Free energy of the Ising antiferromagnet in a field on the bilayer honeycomb lattice

The infinite bilayer honeycomb lattice has sites A, B, C and D in each cell (x,y). The bonds are A–B, A–C, A–C(−1,0), A–C(0,−1), B–D, B–D(−1,0), B–D(0,−1), C–D and their translates, where a bare letter means cell 0. Each site has a spin + or −, and δᵢⱼ is 1 for equal spins and 0 otherwise, while uᵢ is 1 for + and 0 for −. The Boltzmann weight has a factor (3/5)^δᵢⱼ for each bond and 3^uᵢ for each site. Up to a shift of the energy's zero, that is H = −ΣJσᵢσⱼ − hΣσᵢ with βJ = −0.255 and βh = 0.549. Z sums these weights on a box of N sites with free boundaries. Bound p = lim (ln Z)/N, which is −βf per site.

Bounds are rounded outwards (lower ones down, upper ones up). Gaps and percentages come from the printed numbers.

Give the states +, − independent probabilities (7/11, 4/11) on every site. By Gibbs–Bogoliubov, p is at least any state's entropy plus its mean log weight, here 0.6555 + (130/121) ln(3/5) + (7/11) ln 3, so p ≥ 0.8057.

Order the sites by y, then x, then letter, and write the weight as a product of one factor W per site, which depends on that site and on a few earlier ones, its shield. Summing over the last site turns its W into a number R(shield), and so on backwards, so each site multiplies Z by between min R and max R. Moving a positive factor from some sites in one W to their translates in another leaves p unchanged, and can make R more even. Each site is numbered 0, and its shield 1, 2, … is the first k of its list, but always includes those before the semicolon, with which it interacts.
A: C(−1,0), C(0,−1); D(−1,0), D(0,−1), C(1,−1), D(1,−1), C(2,−1), D(2,−1), C(3,−1), C(−2,0)
B: A, D(−1,0), D(0,−1); D(1,−1), C(1,−1), D(2,−1), C(−1,0), C(2,−1), D(3,−1), D(−2,0)
C: A; B, C(1,−1), D(1,−1), C(−1,0), C(2,−1), D(−1,0), D(2,−1), C(3,−1), C(−2,0)
D: C, B; D(1,−1), C(1,−1), D(−1,0), D(2,−1), C(−1,0), C(2,−1), D(3,−1), D(−2,0)

With nothing moved, only the sites that interact with site 0 matter.
A: W = (3/5)^(δ₀₁ + δ₀₂) · 3^u₀, so R(++) = 27/25 + 1 = 52/25, R(+−) = R(−+) = 9/5 + 3/5 = 12/5, R(−−) = 3 + 9/25 = 84/25.
B: W = (3/5)^(δ₀₁ + δ₀₂ + δ₀₃) · 3^u₀, so R(+++) = 81/125 + 1 = 206/125, R(++−) = R(+−+) = R(−++) = 27/25 + 3/5 = 42/25, R(+−−) = R(−+−) = R(−−+) = 9/5 + 9/25 = 54/25, R(−−−) = 3 + 27/125 = 402/125.
C: W = (3/5)^δ₀₁ · 3^u₀, so R(+) = 9/5 + 1 = 14/5, R(−) = 3 + 3/5 = 18/5.
D: W = (3/5)^(δ₀₁ + δ₀₂) · 3^u₀, so R(++) = 27/25 + 1 = 52/25, R(+−) = R(−+) = 9/5 + 3/5 = 12/5, R(−−) = 3 + 9/25 = 84/25.
Hence 52/25 × 206/125 × 14/5 × 52/25 ≤ e^(4p) ≤ 84/25 × 402/125 × 18/5 × 84/25, and 0.748 ≤ p ≤ 1.219.

At k = 1, move factors from 1 of A to 0 of C; 2 of A to 0 of C; 1 of B to 0 of A; 2 of B to 0 of D; 3 of B to 0 of D; 1 of C to 0 of A; 2 of D to 0 of B and 1 of D to 0 of C.
A: W = (3/5)^(δ₀₁ + δ₀₂) · 3^u₀ · (13/11)^(u₁ + u₂) · (14/17)^u₀ · (13/15)^u₀, so R(++) = 1.0766 + 1.3967 ≈ 2.473, R(+−) = R(−+) = 1.518 + 0.709 = 2.227, R(−−) = 2.141 + 0.360 = 2.501.
B: W = (3/5)^(δ₀₁ + δ₀₂ + δ₀₃) · 3^u₀ · (17/14)^(u₁ + u₂ + u₃) · (11/13)^u₀, so R(+++) = 0.982 + 1.790 = 2.772, R(++−) = R(+−+) = R(−++) = 1.347 + 0.885 = 2.232, R(+−−) = R(−+−) = R(−−+) = 1.8495 + 0.4371 ≈ 2.287, R(−−−) = 2.538 + 0.216 = 2.754.
C: W = (3/5)^δ₀₁ · 3^u₀ · (11/13)^(3u₀) · (15/13)^u₁, so R(+) = 1.258 + 1.154 = 2.412, R(−) = 1.817 + 0.600 = 2.417.
D: W = (3/5)^(δ₀₁ + δ₀₂) · 3^u₀ · (14/17)^(2u₀) · (13/11)^(u₁ + u₂), so R(++) = 1.023 + 1.397 = 2.420, R(+−) = R(−+) = 1.443 + 0.709 = 2.152, R(−−) = 2.035 + 0.360 = 2.395.
Hence, rounding outwards, 2.227 × 2.232 × 2.412 × 2.151 ≤ e^(4p) ≤ 2.502 × 2.773 × 2.418 × 2.420, and 0.812 ≤ p ≤ 0.926.

Next, arbitrary moved factors are optimized for each side separately, the lower one by a local search. The upper bound is then the Markov entropy decomposition, which replaces the entropy per site by that of a site given its shield. Gaps are relative to Δ = p − 0.7316, the gain over uniformly random states, which is 0.132 at the midpoint of the best bounds.
k | shield states | p ≥ | p ≤ | gap/Δ | time
1 | 18 | 0.832 | 0.922 | 68% | 0.2 s
2 | 20 | 0.837 | 0.911 | 56% | 0.1 s
3 | 32 | 0.846 | 0.882 | 27% | 0.1 s
4 | 64 | 0.8585 | 0.8680 | 7.2% | 0.1 s
6 | 256 | 0.8620 | 0.8648 | 2.1% | 0.2 s
8 | 1,024 | 0.86314 | 0.86349 | 0.27% | 2 s
10 | 4,096 | 0.86319 | 0.86344 | 0.19% | 39 s

The Bethe approximation, 0.8610, lies 1.7% of Δ below the best lower bound. At k = 6, the upper bound is 1.219 with nothing moved, 0.9217 with one-site factors, 0.8679 with pairs, 0.8649 with triples and 0.8648 with four-site factors, as with all factors.

The local distribution that attains the k = 10 upper bound has, uncertified, ⟨δᵢⱼ⟩ = 0.409 and ⟨uᵢ⟩ = 0.616, against 0.537 and 0.636 in the product state. With the weight 3^(uᵢ) changed to w^(uᵢ), w = 20/7 gives p ≤ 0.83350 and w = 63/20 gives p ≤ 0.89364. As p is convex in ln w, with slope ⟨uᵢ⟩, chords to p ≥ 0.86319 prove 0.608 ≤ ⟨uᵢ⟩ ≤ 0.625, averaged over sites.